Forces and potentials from energy bounds for ¹Ag, ³B₂u and ¹B₂u in He₂H₂⁴⁺ (60° rhombus, R = 1.5 bohr)

Two electrons move in the continuum around fixed nuclei: H(1), He(1), H(2) and He(2) go round a rhombus of side R, whose angle at H(1) is 60°, where R = 1.5. In atomic units Ĥ = h₁ + h₂ + 1/r₁₂, with h = −∇²/2 − 1/r_H(1) − 2/r_He(1) − 1/r_H(2) − 2/r_He(2). Energies omit the nuclear repulsion, 4·2/1.5 + 4/1.5 + 1/2.598 ≈ 8.385. The point group is D2h, with H(1) at (1.30, 0, 0), He(1) at (0, 0.75, 0), H(2) at (−1.30, 0, 0) and He(2) at (0, −0.75, 0). In each of the sectors ¹Ag (totally symmetric), ³B₂u (transforming like y) and ¹B₂u, the levels are E₀ ≤ E₁ ≤ …, with each multiplet counted once. What does an enclosure of E₀ prove about the exact state?

Bounds are rounded outwards (lower ones and ρ down, upper ones up), and the factor 2λ + 2c − s is rounded up. Relative widths come from the printed numbers.

Certified lower bounds on the levels of h include −5.078 (1ag), −4.079 (1b₂u), −2.538 (2ag) and −1.798 (2b₂u). Their sums bound the levels of Ĥ, as the repulsion is positive. Bazley's projection, 1/r₁₂ ≥ (Q r₁₂ Q)⁻¹ with Q spanned by the pairs of 37 orbitals, restores part of it:

sector | some low configurations without repulsion | Bazley's E₀ ≥ | Bazley's E₁ ≥
¹Ag | (1ag)² −10.156, (1b₂u)² −8.158, 1ag 2ag −7.616 | −9.221 | −7.308
³B₂u | 1ag 1b₂u −9.157, 1ag 2b₂u −6.876, 1b₂u 2ag −6.617 | −8.505 | −6.444
¹B₂u | 1ag 1b₂u −9.157, 1ag 2b₂u −6.876, 1b₂u 2ag −6.617 | −8.028 | −6.425

A normalized ψ of K correlated Gaussians has λ = ⟨Ĥ⟩ and r = (Ĥ − λ)ψ. Even with half its kinetic energy, h is certified to stay above −7.3. So with T the electrons' kinetic energy and any s > 0, Ĥ + c ≥ (T + s)/2 for c = 14.6 + s/2. Given ρ ≤ E₁ and μ ≥ ⟨r|(Ĥ + c)⁻¹|r⟩, the weighted Temple inequality bounds λ − E₀ by ε = μ(ρ + c)/(ρ − λ). Where Bazley's bound on E₀ is closer, ε is the distance to that. The part χ of ψ orthogonal to the exact state lies above ρ and has ⟨χ|Ĥ − E₀|χ⟩ ≤ ε, so ‖χ‖² ≤ b = ε/(ρ − λ) and ⟨χ|T|χ⟩ ≤ τ = 2ε + (2λ + 2c − s)b. By hydrogen's inequality ⟨χ|1/r|χ⟩ ≤ ‖χ‖‖∇χ‖, its 1/r₁₂ is at most √(bτ), and its Σ1/r over both electrons twice that. For an operator A ≥ 0, √⟨A⟩ obeys the triangle inequality, so the exact mean lies between the two values (√⟨ψ|A|ψ⟩ ± √⟨χ|A|χ⟩)², once the larger is divided by 1 − b. Each step is rounded outwards, with μ covering the rounding of λ, and each ± has one more unit in its last digit for the rounding of the root before it.

¹Ag has ρ = −7.308, s = 2 and c = 15.6. Some smaller bases give:

K | λ | μ | ε | b | τ | √(T in ψ) ± √τ | exact T
32 | −9.17744 | 0.000968 | 0.00430 | 0.00231 | 0.0337 | 1.861 ± 0.185 | [2.8, 4.2]
64 | −9.177750 | 0.000111 | 0.000493 | 0.000264 | 0.00386 | 1.8606 ± 0.0623 | [3.23, 3.70]
128 | −9.1777876 | 8.72×10⁻⁶ | 0.0000387 | 2.07×10⁻⁵ | 0.000302 | 1.8606 ± 0.0175 | [3.39, 3.53]

At K = 256 (110 s), λ = −9.17779023 and μ = 1.22×10⁻⁶. Rounding up, ε = 0.00000542, b = 0.00000542/1.86979023 = 2.90×10⁻⁶, τ = 2·0.00000542 + 10.85·2.90×10⁻⁶ = 4.24×10⁻⁵ and √(bτ) = 1.11×10⁻⁵.

A | mean in ψ | its root ± √(bound in χ) | exact mean | relative width
T | 3.461964 | 1.86064 ± 0.00653 | [3.437, 3.487] | 1.4%
1/r₁₂ | 0.887112 | 0.94187 ± 0.00335 | [0.880, 0.894] | 1.6%
Σ1/r_H(1) | 1.462351 | 1.20928 ± 0.00473 | [1.450, 1.474] | 1.6%
Σ1/r_He(1) | 2.650541 | 1.62805 ± 0.00473 | [2.635, 2.666] | 1.2%

³B₂u has ρ = −6.444, s = 5 and c = 17.1. Some smaller bases give:

K | λ | μ | ε | b | τ | √(T in ψ) ± √τ | exact T
32 | −8.49160 | 0.000459 | 0.00239 | 0.00117 | 0.0191 | 2.182 ± 0.140 | [4.1, 5.4]
64 | −8.491794 | 4.47×10⁻⁵ | 0.000233 | 0.000114 | 0.00186 | 2.1815 ± 0.0433 | [4.57, 4.96]
128 | −8.4918096 | 5.10×10⁻⁶ | 0.0000266 | 1.30×10⁻⁵ | 0.000213 | 2.1815 ± 0.0147 | [4.69, 4.83]

At K = 256 (110 s), λ = −8.49181127 and μ = 8.08×10⁻⁷. Rounding up, ε = 0.00000421, b = 0.00000421/2.04781127 = 2.06×10⁻⁶, τ = 2·0.00000421 + 12.22·2.06×10⁻⁶ = 3.36×10⁻⁵ and √(bτ) = 8.32×10⁻⁶.

A | mean in ψ | its root ± √(bound in χ) | exact mean | relative width
T | 4.759019 | 2.18152 ± 0.00581 | [4.733, 4.785] | 1.1%
1/r₁₂ | 0.646492 | 0.80405 ± 0.00290 | [0.6418, 0.6512] | 1.5%
Σ1/r_H(1) | 1.361393 | 1.16679 ± 0.00409 | [1.351, 1.371] | 1.5%
Σ1/r_He(1) | 2.793634 | 1.67142 ± 0.00409 | [2.779, 2.808] | 1.0%

¹B₂u has ρ = −6.425, s = 5 and c = 17.1. Some smaller bases give:

K | λ | μ | ε | b | τ | √(T in ψ) ± √τ | exact T
32 | −7.93932 | 0.00111 | 0.00783 | 0.00518 | 0.0848 | 2.015 ± 0.293 | [2.9, 5.4]
64 | −7.939769 | 0.000117 | 0.000825 | 0.000545 | 0.00892 | 2.0151 ± 0.0946 | [3.68, 4.46]
128 | −7.9398125 | 1.25×10⁻⁵ | 0.0000881 | 5.82×10⁻⁵ | 0.000953 | 2.0151 ± 0.0310 | [3.93, 4.19]

At K = 256 (110 s), λ = −7.9398168 and μ = 1.83×10⁻⁶. Rounding up, ε = 0.0000129, b = 0.0000129/1.5148168 = 8.52×10⁻⁶, τ = 2·0.0000129 + 13.33·8.52×10⁻⁶ = 0.000140 and √(bτ) = 3.46×10⁻⁵.

A | mean in ψ | its root ± √(bound in χ) | exact mean | relative width
T | 4.06056 | 2.0151 ± 0.0120 | [4.012, 4.110] | 2.4%
1/r₁₂ | 1.091881 | 1.04493 ± 0.00590 | [1.079, 1.105] | 2.4%
Σ1/r_H(1) | 1.381713 | 1.17546 ± 0.00833 | [1.362, 1.402] | 2.9%
Σ1/r_He(1) | 2.582207 | 1.60692 ± 0.00833 | [2.555, 2.610] | 2.1%

The total energy E is E₀ ∈ [λ − ε, λ] plus the centres' own [8.3849, 8.3850]. The virial theorem gives the force on a uniform stretch, −R dE/dR = E + ⟨T⟩:

state | E | E + ⟨T⟩ | dE/dR | the frame tends to
¹Ag | [−0.7929, −0.7927] | [2.6441, 2.6943] | [−1.797, −1.762] | expand
³B₂u | [−0.1070, −0.1068] | [4.6260, 4.6782] | [−3.119, −3.084] | expand
¹B₂u | [0.4450, 0.4452] | [4.4570, 4.5552] | [−3.037, −2.971] | expand

The exact means are ordered (with overlapping ones in braces) as follows.
T: ¹Ag < ¹B₂u < ³B₂u
1/r₁₂: ³B₂u < ¹Ag < ¹B₂u
Σ1/r_H(1): {³B₂u, ¹B₂u} < ¹Ag
Σ1/r_He(1): ¹B₂u < ¹Ag < ³B₂u